Bounds on the charge gap of a seven-site cluster with eight bonds in the Hubbard model

The seven sites have one orbital each, and the eight bonds are 1–2–3–4–5–6, 1–6, 1–7 and 4–7. The Hamiltonian is H = −t Σ hᵢⱼ + U Σ nᵢ↑nᵢ↓, where hᵢⱼ = Σσ (c†ᵢσ cⱼσ + h.c.) hops along a bond. Here t = −1 and U = 6, so energies are in units of |t|.

E(N) is the lowest energy of this finite lattice model with N electrons and any spin. We bound Δ = E(8) + E(6) − 2E(7).

Bounds are rounded outwards (lower ones down, upper ones up). Differences and percentages come from the printed numbers.

The one-electron levels are −2, −1.8136, −1, 0.4707, 1 (twice) and 2.3429, so seven free electrons leave an open shell, with one in the orbital at 0.4707. Site by site, the frontier orbital is (0.17, −0.32, −0.32, 0.17, −0.32, −0.32, 0.73) at 0.4707.

energy | N = 6 | N = 7 | N = 8 | second difference
free electrons | −9.6272 | −9.1565 | −8.6858 | 0.0000
least interaction energy | 0 | 0 | 6 | 6
best determinant found (upper bounds) | −3.594 | −2.288 | 2.544 | 3.526
Lanczos vector (upper bounds) | −5.097 | −3.072 | 1.594 | 2.641

The Lanczos vectors have spins 0, 1/2 and 1. To prove Δ > 0, lower bounds on E(6) and E(8) must add up to more than 2×(−3.072) = −6.144. For each N we minimize ⟨H⟩ over moments for which ⟨A†B⟩ is a positive semidefinite matrix and ⟨A†(Σnᵢ − N)⟩ = 0, averaging over the four permutations of the sites that preserve H, and verify the dual solution in interval arithmetic. For N = 7 every multiplet has a member with total Sᶻ = ½, so that is fixed too. At odd N, operators that lead to an impossible sector are set to annihilate the state. Rung 0 draws A and B from 1, cᵢσ, nᵢ, nᵢ↑nᵢ↓, cᵢ↑cᵢ↓ and the spins Sᵢ, and each later rung adds a family, all together with adjoints, spin-rotated images and i ↔ j.

rung | added | most moments | seconds | E(6) ≥ | E(7) ≥ | E(8) ≥ | Δ ≥ | Δ ≤
0 | – | 101 | 0.1 | −9.628 | −9.083 | −2.668 | −6.152 | 14.663
1 | nᵢ↓cᵢ↑ on the 7 sites | 141 | 0.1 | −5.854 | −3.924 | 0.204 | 0.494 | 4.345
2 | Sᶻᵢcⱼ↑ + S⁻ᵢcⱼ↓ on the 8 bonds | 297 | 0.2 | −5.421 | −3.462 | 0.933 | 1.656 | 3.421
3 | Sᶻᵢcₖ↑ + S⁻ᵢcₖ↓ on the 11 pairs i, k two bonds apart | 656 | 0.9 | −5.299 | −3.285 | 1.055 | 1.900 | 3.067
4 | three-site density matrices, ρ ⪰ 0 on the 11 connected triples | 1056 | 2.5 | −5.242 | −3.277 | 1.170 | 2.072 | 3.051
5 | nᵢcⱼ↑ on the 8 bonds | 1292 | 3.7 | −5.228 | −3.257 | 1.193 | 2.109 | 3.011
6 | Sᵢ×Sⱼ on the 8 bonds | 1306 | 3.2 | −5.228 | −3.257 | 1.193 | 2.109 | 3.011
7 | c†ᵢσ cⱼσ′ and cᵢσ cⱼσ′ on the 8 bonds | 1453 | 4.0 | −5.228 | −3.255 | 1.196 | 2.112 | 3.007

Rung 1 is the first to prove Δ > 0. By the last, seven electrons are favoured over both 6 and 8 for every chemical potential between −3.072 + 5.228 = 2.156 and 1.196 + 3.072 = 4.268. Rung 2 shows that the determinants' 3.526 is too high. The last brackets on the three energies are 0.131, 0.183 and 0.398 wide, which makes that on Δ 0.895 wide, or 34% of the trial states' |Δ|.

Rung 7 gives these bounds when it is told less about the sector.

rung 7 with | E(6) ≥ | E(7) ≥ | E(8) ≥ | Δ ≥ | Δ ≤
no condition on Sᶻ | −5.228 | −3.298 | 1.196 | 2.112 | 3.093
only ⟨Σnᵢ⟩ = N | −5.230 | −3.298 | 1.189 | 2.103 | 3.093

These are some of the last rung's uncertified moments, with the symmetry-averaged trial states' in brackets.

moment | N = 6 | N = 7 | N = 8
⟨n₁⟩ | 0.817 (0.814) | 0.997 (0.995) | 1.161 (1.201)
⟨n₂⟩ | 0.884 (0.889) | 0.999 (1.000) | 1.130 (1.105)
⟨n₇⟩ | 0.828 (0.815) | 1.008 (1.011) | 1.157 (1.177)
Σ⟨nᵢ↑nᵢ↓⟩ | 0.346 (0.360) | 0.445 (0.442) | 1.276 (1.280)

Around other electron numbers, rung 7 gives:

N | E(N) ≥ | E(N) ≤ | Δ ≥ | trial Δ | Δ ≤
3 | −5.112 | −5.096 | – | – | –
4 | −5.836 | −5.714 | 0.451 | 0.584 | 0.828
5 | −5.865 | −5.748 | 0.432 | 0.685 | 0.919
6 | −5.228 | −5.097 | 1.074 | 1.374 | 1.636
7 | −3.255 | −3.072 | 2.112 | 2.641 | 3.007
8 | 1.196 | 1.594 | 0.105 | 0.587 | 1.383
9 | 6.548 | 6.847 | −0.029 | 0.526 | 1.124
10 | 12.469 | 12.626 | 0.271 | 0.596 | 0.910
11 | 18.975 | 19.001 | – | – | –